Onsager's bound for 20 line charges in a round harmonic trap

20 classical line charges (or point vortices) move in a plane, each of charge q = 1. A pair at distance r has the energy −qq′ ln r, and the trap gives each particle ρ²/2, where ρ is its distance from the centre. A charge 30 of the same sign is fixed at the centre. Enclose the lowest energy E₀.

Bounds are rounded outwards (lower ones down, upper ones up). Gaps come from the printed bounds.

Onsager's idea is to smear each charge over a disc of radius a. By Newton's theorem that can only lower the repulsions, and it adds the self-energy q²(1/8 − ½ ln a). The result is a charged fluid, whose energy is convex in its density, so it can't lie below the fluid's equilibrium.

The fluid. A layer that encloses the charge y balances at ρ² = y, and adds (y/2)(1 − ln y) per unit charge, whose integral is y²(3/8 − ¼ ln y). Here y runs from 30 to 50, so ρ runs from 5.4772 to 7.0711 and the energy is −1079.745.

Smearing also raises a particle's trap energy by (1/4)qa². The two costs are least at a² = q, when the disc has the fluid's density, and then total q²(3/8 − ½ ln a). So a = 1, and with the unrounded a each particle costs 0.375. Subtracting 7.500 gives E₀ ≥ −1087.245.

The best of 300 numerical descents gives −1087.245 ≤ E₀ ≤ −1087.096. Its particles lie at these ρ:
fluid | crystal | 2a | median distance to the nearest particle
5.48–7.07 | 20 at 6.28 | 2.00 | 1.97

Overlapping discs account for under 0.1% of the gap (uncertified, from unrounded values): 20 pairs within 2.00, the closest at 1.97. The rest is the smeared crystal's energy above the fluid's. Relative to Σq² = 20, the gap is 0.75%. Other shapes, each at its best size, do no better:
smearing | lower bound | gap
hollow rings | −1088.22 | 5.6%
Gaussian clouds | −1087.632 | 2.7%